Handy–Bessis bounds for a superconducting island with Josephson energy −10 cos φ + 5 cos 4φ

A superconducting island has H = 4n² + V in units of its charging energy e²/2C, with V = −10 cos φ + 5 cos 4φ. The phase φ has period 2π, and n = −i d/dφ counts Cooper pairs, with no cut-off. Bound the lowest level, E₀.

Bounds, including derived ones, are rounded outwards (lower ones down, upper ones up). Widths come from the printed numbers.

The lowest state has no node, so cₜ = ∫ψ cos tφ dφ are the moments of a positive measure. For a test function h, (H − E)h = R with
  R = −4h″ + (−10 cos φ + 5 cos 4φ − E)h.
At E = E₀, ∫Rψ dφ = 0. Taking h = cos tφ gives
  2.5cₜ₊₄ − 5cₜ₊₁ + [4t² − E]cₜ − 5cₜ₋₁ + 2.5cₜ₋₄ = 0
With c₀ = 1, in terms of E, c₁, c₂ and c₃,
  c₄ = 0.2E + 2c₁
  c₅ = 2 − 1.6c₁ + 0.4Ec₁ + 2c₂ − c₃
  c₆ = 2c₁ − 7.4c₂ + 0.4Ec₂ + 2c₃
  c₇ = 0.4E + 3c₁ + 2c₂ − 14.4c₃ + 0.4Ec₃
  c₈ = 3 − 5.12E + 0.08E² − 54.4c₁ + 1.6Ec₁ + 4c₂

Their Toeplitz matrix must be positive. Where that fails, some h has R > 0, which the integral above forbids at E₀. At E = −7.5,
  h = 11 + 4 cos φ + 2 cos 2φ − cos 4φ
  h″ = −4 cos φ − 8 cos 2φ + 16 cos 4φ
  R = 60 − 74 cos φ + 32 cos 2φ + 5 cos 3φ − 16.5 cos 4φ + 15 cos 5φ + 5 cos 6φ − 2.5 cos 8φ
R is positive, with minimum 2.0 at φ ≈ ±0.613. As h > 0 too, the local energy E + R/h exceeds E, and E₀ > −7.5 (Barta).
At E = −5.96,
  h = 971 + 1083 cos φ + 219 cos 2φ − 50 cos 3φ − 74 cos 4φ − 30 cos 5φ − 4 cos 6φ + cos 8φ
  h″ = −1083 cos φ − 876 cos 2φ + 450 cos 3φ + 1184 cos 4φ + 750 cos 5φ + 144 cos 6φ − 64 cos 8φ
  R = 187.16 − 218.32 cos φ + 181.74 cos 2φ − 115.5 cos 3φ + 80.46 cos 4φ − 81.3 cos 5φ + 97.66 cos 6φ − 110 cos 7φ + 76.96 cos 8φ − 80 cos 9φ − 10 cos 10φ + 2.5 cos 12φ
R is positive, with minimum 11 at φ ≈ ±1.90. Also h > 0, so E₀ > −5.96.
At E = −3,
  h = −7 − 20 cos φ − 2 cos 2φ + cos 4φ
  h″ = 20 cos φ + 8 cos 2φ − 16 cos 4φ
  R = 81.5 − 60 cos φ + 57 cos 2φ − 45 cos 3φ + 32 cos 4φ − 55 cos 5φ − 5 cos 6φ + 2.5 cos 8φ
R is positive, with minimum 2.6 at φ ≈ ±1.20. Here h changes sign at φ ≈ ±1.80. Kept only where h < 0, so that hR < 0, the test function is a trial state of energy below E, so E₀ < −3.
At E = −5.86,
  h = −940 − 1100 cos φ − 211 cos 2φ + 48 cos 3φ + 73 cos 4φ + 30 cos 5φ + 4 cos 6φ − cos 8φ
  h″ = 1100 cos φ + 844 cos 2φ − 432 cos 3φ − 1168 cos 4φ − 750 cos 5φ − 144 cos 6φ + 64 cos 8φ
  R = 174.1 − 196 cos φ + 130.04 cos 2φ − 50.72 cos 3φ + 7.28 cos 4φ + 40.8 cos 5φ − 78.06 cos 6φ + 105 cos 7φ − 79.36 cos 8φ + 80 cos 9φ + 10 cos 10φ − 2.5 cos 12φ
R is positive, with minimum 2.9 at φ ≈ ±1.02. Here h < 0, so the local energy E + R/h is below E, and E₀ < −5.86.
The table has the best bounds found as more moments are used, each with an exactly checked h. Diagonalization guides the search for E. The interval's width is relative to the first excitation energy, E₁ − E₀ ≈ 7.16.

moments up to | largest parity block | E₀ | width | seconds
harmonic 4 | 3 | [−12.4, 15.2] | 3.9 | 0.03
harmonic 6 | 4 | [−10.5, −1.1] | 1.3 | 0.03
harmonic 8 | 5 | [−7.1, −3.6] | 0.49 | 0.03
harmonic 10 | 6 | [−6.09, −5.73] | 0.050 | 0.04
harmonic 12 | 7 | [−5.944, −5.872] | 0.010 | 0.05
harmonic 14 | 8 | [−5.9101, −5.9066] | 4.9×10⁻⁴ | 0.05
harmonic 16 | 9 | [−5.90864, −5.90809] | 7.7×10⁻⁵ | 0.07
harmonic 20 | 11 | [−5.9083695, −5.9083675] | 2.8×10⁻⁷ | 0.1

Perturbation theory about the free island multiplies its lowest state by 1 + h₁ + h₂ + …, with
  h₁ = (160 cos φ − 5 cos 4φ)/64
  h₂ = (230400 cos 2φ − 54400 cos 3φ − 19584 cos 5φ + 225 cos 8φ)/294912
Its energy term vanishes at order 3. Its partial sums, of the terms as rounded, compare with the best bounds on E₀ as follows.

order | energy term | sum | (sum − nearer bound)/(E₁ − E₀)
0 and 1 | 0 | 0 | 0.83
2 | −1625/128 ≈ −12.70 | −12.70 | −0.95
4 | ≈ 34.00 | 21.30 | 3.8
5 | ≈ 1.48 | 22.78 | 4.0
6 | ≈ −195.22 | −172.44 | −23

Let E* be the lowest level for V = −5 cos φ + 5 cos 4φ. With test functions h,
  R = −4h″ + (−5 cos φ + 5 cos 4φ − E)h
  2.5cₜ₊₄ − 2.5cₜ₊₁ + [4t² − E]cₜ − 2.5cₜ₋₁ + 2.5cₜ₋₄ = 0
  c₄ = 0.2E + c₁
  c₅ = 1 − 1.6c₁ + 0.4Ec₁ + c₂ − c₃
  c₆ = c₁ − 7.4c₂ + 0.4Ec₂ + c₃
At E = −2.6,
  h = 4420 + 3550 cos φ + 360 cos 2φ − 200 cos 3φ − 350 cos 4φ − 100 cos 5φ − cos 6φ
  h″ = −3550 cos φ − 1440 cos 2φ + 1800 cos 3φ + 5600 cos 4φ + 2500 cos 5φ + 36 cos 6φ
  R = 1742 − 320 cos φ − 781.5 cos 2φ + 1130 cos 3φ − 460 cos 4φ − 507.5 cos 5φ + 1003.4 cos 6φ − 497.5 cos 7φ − 875 cos 8φ − 250 cos 9φ − 2.5 cos 10φ
R is positive, with minimum 58 at φ ≈ ±1.52. Also h > 0, so E* > −2.6.
At E = −2,
  h = −3800 − 3600 cos φ − 400 cos 2φ + 230 cos 3φ + 300 cos 4φ + 100 cos 5φ + cos 6φ
  h″ = 3600 cos φ + 1600 cos 2φ − 2070 cos 3φ − 4800 cos 4φ − 2500 cos 5φ − 36 cos 6φ
  R = 2150 − 775 cos φ + 227.5 cos 2φ − 10 cos 3φ − 25 cos 4φ + 447.5 cos 5φ − 1104 cos 6φ + 572.5 cos 7φ + 750 cos 8φ + 250 cos 9φ + 2.5 cos 10φ
R is positive, with minimum 170 at φ ≈ ±1.13. Here h < 0, so the local energy E + R/h is below E, and E* < −2.
Moments up to harmonic 20 put E* in [−2.3393776, −2.3393754], and E* − E₀ in [3.5689899, 3.5689941].